Moment bounds for a square of two-orbital ions with nine electrons

The cluster has eight orbitals and nine electrons, with model parameters in eV:
- ions A, B, C and D: orbitals a and b at ε = 0, with b raised by 0.5; U = 1.5, J = 0.3
Each atom has Σ εᵢnᵢ + U Σ nᵢ↑nᵢ↓, plus Kanamori's (U − 5J/2)nᵢnⱼ − 2J Sᵢ·Sⱼ + J(c†ᵢ↑c†ᵢ↓cⱼ↓cⱼ↑ + h.c.) for each pair of its orbitals. The hopping −t Σσ (c†ᵢσ cⱼσ + h.c.) has t = 0.2 for A(a)–B(a), B(a)–C(a), C(a)–D(a) and A(a)–D(a); t = 0.05 for A(b)–B(b), B(b)–C(b), C(b)–D(b) and A(b)–D(b).

E(S) is this finite model's lowest energy with total spin S, measured from 6.8 eV, the rounded minimum without hopping. Do high-degree operators on single atoms or bilinears between atoms give the better lower bound?

Bounds are rounded outwards (lower ones down, upper ones up, after a tiny safety margin that can shift even round values). Gaps and percentages come from the printed numbers.

Writing n(s) for n electrons with spin s, the interacting atoms have these lowest energies at and near their fillings:
- A, B, C and D: 1(1/2) at 0; 2(0) at 1.417; 2(1) at 1.1; 3(1/2) at 3.5; 4(0) at 7

Without hopping, a lowest state has 2(1) on A, 2(1) on B, 2(1) on C and 3(1/2) on D, at 1.1 + 1.1 + 1.1 + 3.5. With it, numerical eigenvectors give E(1/2) ≤ −0.3922, E(3/2) ≤ −0.4177, E(5/2) ≤ −0.4146 and E(7/2) ≤ −0.3999. For certified lower bounds we minimize ⟨H⟩ over symmetric moments that make ⟨X†Y⟩ positive semidefinite for X and Y in one list for the whole cluster, in a state annihilated by Σnᵢ − 9, by the total Sᶻ − S and S⁺, and by operators that lead to an impossible sector. The list always has 1, c, c† and the bilinears within each atom.

One route adds the bilinears between atoms, which gives the D, Q and G conditions. The other makes each interacting atom's density matrix positive, and adds the spin-½ parts of its cubic operators c†cc and quintic ones c†c†ccc, with adjoints, in which just one orbital, a hopping one, appears an odd number of times. For example, with A's orbitals numbered in order, the commutator of c₁↑ with that atom's energy is 1.5n₁↓c₁↑ + 0.6n₂↑c₁↑ + 0.9n₂↓c₁↑ − 0.3S⁻₂c₁↓ + 0.3c†₁↓c₂↓c₂↑. Spin dressing adds Sᶻc↑ + S⁻c↓, with an ion's spin and another atom's hopping electron.

constraints | moments for each S | seconds | E(3/2) ≥ | E(5/2) ≥ | E(7/2) ≥ | gap/|E(3/2)|
atomic density matrices | 85, 85, 85 | 0.3 | −1.001 | −0.717 | −0.4001 | 140%
those + cubic | 197, 197, 197 | 0.6 | −0.565 | −0.529 | −0.4001 | 35%
those + cubic + quintic | 437, 437, 437 | 1.5 | −0.558 | −0.525 | −0.4001 | 34%
DQG | 260, 260, 260 | 0.9 | −0.549 | −0.4324 | −0.4001 | 31%
DQG + atomic density matrices | 265, 265, 265 | 1.5 | −0.527 | −0.4196 | −0.4001 | 26%
both routes | 585, 585, 585 | 3.3 | −0.4964 | −0.4177 | −0.4001 | 19%
both + spin dressing | 773, 773, 773 | 6.8 | −0.4532 | −0.4172 | −0.4001 | 8.5%

For the quartet, which hopping takes down to −0.418 eV, the two routes do about equally well. The trial states put the sextet 3.1 meV above the quartet, and the table proves at least 0.5 meV. These are some uncertified optimal moments for S = 3/2, each rounded on its own, where a hop is Σσ (c†c + h.c.).

mean of | first row | with cubic | DQG | last row | trial state, symmetrized
electrons in A(a) | 1.250 | 1.252 | 1.270 | 1.251 | 1.250
electrons in A(b) | 1.000 | 0.997 | 0.980 | 0.999 | 1.000
spin squared on A | 1.688 | 1.636 | 1.608 | 1.647 | 1.647
hop A(a)–B(a) | 1.000 | 0.759 | 0.674 | 0.647 | 0.623
hop A(b)–B(b) | 1.000 | 0.246 | 0.147 | 0.110 | 0.073
spin product of A and B | −0.232 | −0.241 | −0.268 | −0.225 | −0.197

Scaling every hopping changes the comparison as follows, leaving out S = 7/2 (within 1 meV throughout).

S | factor | E(S) ≤ | with cubic | gap | DQG | gap
3/2 | 0.25 | −0.0858 | −0.1214 | 41% | −0.1646 | 92%
3/2 | 0.5 | −0.1842 | −0.2572 | 40% | −0.2820 | 53%
3/2 | 2 | −1.0083 | −1.286 | 28% | −1.180 | 17%
3/2 | 4 | −2.5580 | −2.940 | 15% | −2.705 | 5.7%
5/2 | 0.25 | −0.0935 | −0.1190 | 27% | −0.1370 | 47%
5/2 | 0.5 | −0.1937 | −0.2480 | 28% | −0.2208 | 14%
5/2 | 2 | −0.9536 | −1.152 | 21% | −0.9664 | 1.3%
5/2 | 4 | −2.3443 | −2.540 | 8.3% | −2.3491 | 0.20%